Three-photon Rabi model with a Kerr term: can a converged truncation be trusted?

A doublet (σz = ±1, σ₊ = σ₋† = |↑⟩⟨↓|) couples to an untruncated oscillator a. In units of a's quantum,
H = a†a + σz + 0.0125a†²a² + 0.1(a³ + a†³)(σ₊ + σ₋).
Among the states that H connects to |2,↓⟩ (two quanta), the lowest level seems to settle when a few are kept. Is that plateau the sector's ground energy?

Bounds are rounded outwards (lower ones down, upper ones up). Gaps and percentages come from the printed numbers, and the percentage for the plateau is rounded up.

a³σ₊ annihilates |2,↓⟩, and a†³σ₊ and a†³σ₋ alternately generate |2,↓⟩, |5,↑⟩, |8,↓⟩, |11,↑⟩, |14,↓⟩, …. In this chain d(n) = ⟨n|H|n⟩ and β(n) = ⟨n−1|H|n⟩², counting sites from 0.
|6j+2,↓⟩: d(2j) = (6j+2) − 1 + 0.0125(6j+2)(6j+1) = 0.45j² + 6.225j + 1.025, β(2j) = 0.01(6j+2)(6j+1)(6j).
|6j+5,↑⟩: d(2j+1) = (6j+5) + 1 + 0.0125(6j+5)(6j+4) = 0.45j² + 6.675j + 6.25, β(2j+1) = 0.01(6j+5)(6j+4)(6j+3).
Thus d = 1.025, 6.25, 7.7, 13.375, 15.275, 21.4, 23.75, 30.325, … and β = 0, 0.6, 3.36, 9.9, 21.84, 40.8, 68.4, 106.26, ….

Cut after sites 1, 2, 3, 4, 6 and 8, the chain gives the upper bounds 0.9125861, 0.9014003, 0.8997616, 0.8994958, 0.8994341 and 0.8994309.

Further along, a flat wave of alternating sign has about this energy:
n | (d(n) + d(n+1))/2 | β(n+1) | β(n+2) | mean d minus both √β
2 | 10.5375 | 9.9 | 21.84 | 2.72
4 | 18.3375 | 40.8 | 68.4 | 3.68
10 | 47.1375 | 392.7 | 506.16 | 4.82
20 | 113.1375 | 2620.8 | 3006.96 | 7.11
40 | 312.6375 | 19065 | 20482.56 | 31.4
100 | 1451.1375 | 280941.6 | 289341.36 | 383
200 | 5148.6375 | 2203482.6 | 2236479.36 | 2169
400 | 19293.6375 | 17453364.6 | 17584155.36 | 10923

For any weight q > 0, a link can lower the energy by at most qψ(n)² + (β/q)ψ(n−1)², by a completed square. So H ≥ diag R, with R(n) = d(n) − q(n) − β(n+1)/q(n+1) and q(0) = 0. The weights q(2j) = 0.0125(6j+2)(6j+1) and q(2j+1) = 0.0125(6j+5)(6j+4) give, for n ≥ 1,
R(2j) = 0.45j² + 6.225j + 1.025 − 0.0125(6j+2)(6j+1) − 0.8(6j+3) = 1.2j − 1.4,
R(2j+1) = 0.45j² + 6.675j + 6.25 − 0.0125(6j+5)(6j+4) − 0.8(6j+6) = 1.2j + 1.2.
So the lowest energy is E ≥ R(0) = −1.375.

Now keep up to 10 sites exact. Beyond site 9, R(n) ≥ R(10) = 4.6 ≥ x = 0.89942, so there the pivots of H − x, eliminated inwards by p(n) = d(n) − x − β(n+1)/p(n+1), are at least q(n). From q(10) = 12.4, rounding down:
p(9): 39.25058 − 297.6/12.4 → 15.25058
p(8): 32.22558 − 219.24/15.25058 → 17.84973
p(7): 29.42558 − 156/17.84973 → 20.68595
p(6): 22.85058 − 106.26/20.68595 → 17.71376
p(5): 20.50058 − 68.4/17.71376 → 16.63917
p(4): 14.37558 − 40.8/16.63917 → 11.92353
p(3): 12.47558 − 21.84/11.92353 → 10.6439
p(2): 6.80058 − 9.9/10.6439 → 5.87046
p(1): 5.35058 − 3.36/5.87046 → 4.77822
p(0): 0.12558 − 0.6/4.77822 → 0.00001
All are positive, so E ≥ 0.89942. Each row below is a separate certificate, whose pivots keep more digits than the worked ones. With S = d(0) − E ≈ 0.126:
last site kept | lower (pivots) | upper (chain cut there) | gap/S | time
1 | −0.20 (tail) | 0.92 | 8.9 | 5 ms
2 | −0.09 | 0.91 | 7.9 | 5 ms
4 | 0.8911 | 0.8995 | 0.067 | 5 ms
5 | 0.89918 | 0.89945 | 0.0021 | 6 ms
7 | 0.899420 | 0.899432 | 9.5e-5 | 6 ms
9 | 0.89943003 | 0.89943069 | 5.2e-6 | 6 ms
(tail): set by the least R further out.

So the plateau is the lowest level, to within 0.0007% of S. The last trial state peaks on site 0, |2,↓⟩, with ⟨a†a⟩ ≈ 2.09 and ⟨σz⟩ ≈ −0.948 (uncertified). The first bound is short by 1805% of S.